Relaxation rate of a birth–death process with mate-limited reproduction

A count n = 0, 1, 2, … rises by one at rate b(n) = 40/(n + 1) + 4n²/(n + 3) (self-repressed production + mate-limited reproduction) and falls by one at rate d(n) = n + 0.5n(n − 1) + 0.2n(n − 1)(n − 2) (decay + pairwise competition + three-body loss). Bound the generator's gap Δ, with no cut-off on n.

Bounds are rounded outwards (lower ones down, upper ones up), and the constant B in Hardy's inequality is rounded up. Percentages come from the printed bounds.

For any observable f, the differences f(n+1) − f(n) decay under a tridiagonal matrix whose row n is −d(n), a(n) = b(n) + d(n+1), −b(n+1). Constants drop out, so its lowest level is Δ. A positive trial vector with successive ratios v(n) gives Chen's Barta-type bound Δ ≥ inf κ(n), κ = a(n) − d(n)/v(n−1) − b(n+1)v(n).
With v = 1, κ = (3n⁶ + 32n⁵ + 110n⁴ + 70n³ + 27n² + 1238n + 2400)/[5(n + 4)(n + 2)(n + 1)(n + 3)], and runs 20, 97/15, 71/15, 226/35, 10.2, 649/42, …. Its least value is at n = 2, so Δ ≥ 71/15.

From π(n+1)/π(n) = b(n)/d(n+1), the equilibrium π runs 0.00042, 0.017, 0.12, 0.27, 0.29, 0.19, 0.080, 0.025, 0.0059, …, with median 4. Hardy's inequality gives Δ ≥ 1/(4B), where B is the largest product of a tail's probability and the resistance Σ1/(πb) between it and the median. From the unrounded π, the largest on each side are 0.136 × 0.740 for n ≤ 2 and 0.298 × 0.198 for n ≥ 5. So Δ ≥ 1/(4 × 0.101) ≥ 2.47.

To force κ ≥ x, take p(n) = b(n+1)v(n) from the pivots p(n) = a(n) − x − b(n)d(n)/p(n−1). Long values of b, d and a are shown to five digits, but used unrounded:
n | b | d | a | p at x = 9, rounded down | at 9.1, up
0 | 40 | 0 | 41 | 32 | 31.9
1 | 21 | 1 | 24 | 14.34 | 14.25
2 | 248/15 | 3 | 356/15 | 11.27 | 11.16
3 | 16 | 7.2 | 30.8 | 11.57 | 11.38
4 | 120/7 | 14.8 | 309/7 | 13.21 | 12.75
5 | 115/6 | 27 | 385/6 | 15.99 | 14.48
6 | 152/7 | 45 | 642/7 | 21.6 | 15.14
7 | 24.6 | 70 | 127.8 | 39.07 | 4.962
8 | 2744/99 | 103.2 | 173.52 | – | −412
As p(7) ≥ b(8), continue with v = 1. Then κ(8 + j) − 9 ≥ (3j⁶ + 176j⁵ + 4225j⁴ + 52900j³ + 362452j² + 1279564j + 1800840)/[5(j + 10)(j + 11)(j + 12)(j + 9)] ≥ 0, so Δ ≥ 9. The pivot −412 shows that a finite block has a level at or below 9.1, so Δ ≤ 9.1.

The same two tests, with x optimized:
pivots kept | tail v | Δ ≥ | Δ ≤ | width over the best upper bound | seconds
2 | 1 | 4.73 | 22.9 | 200% | 0.3
3 | 1 | 5.03 | 16.4 | 125% | 0.3
5 | 1 | 7.49 | 10.7 | 35% | 0.3
7 | 1 | 8.95 | 9.24 | 3.2% | 0.3
9 | 1 | 9.0630 | 9.0724 | 0.10% | 0.3
10 | 1 | 9.06550 | 9.06677 | 0.014% | 0.3
12 | 1 | 9.06584 | 9.06587 | <0.001% | 0.3

So 9.06584 ≤ Δ ≤ 9.06587, a width of under 0.001% of the upper bound. Hardy reaches 27% of that bound, and v = 1 reaches 52%. The test function n has ⟨b⟩/Var n ≈ 17.84/1.749, about 1.13 times that bound (uncertified).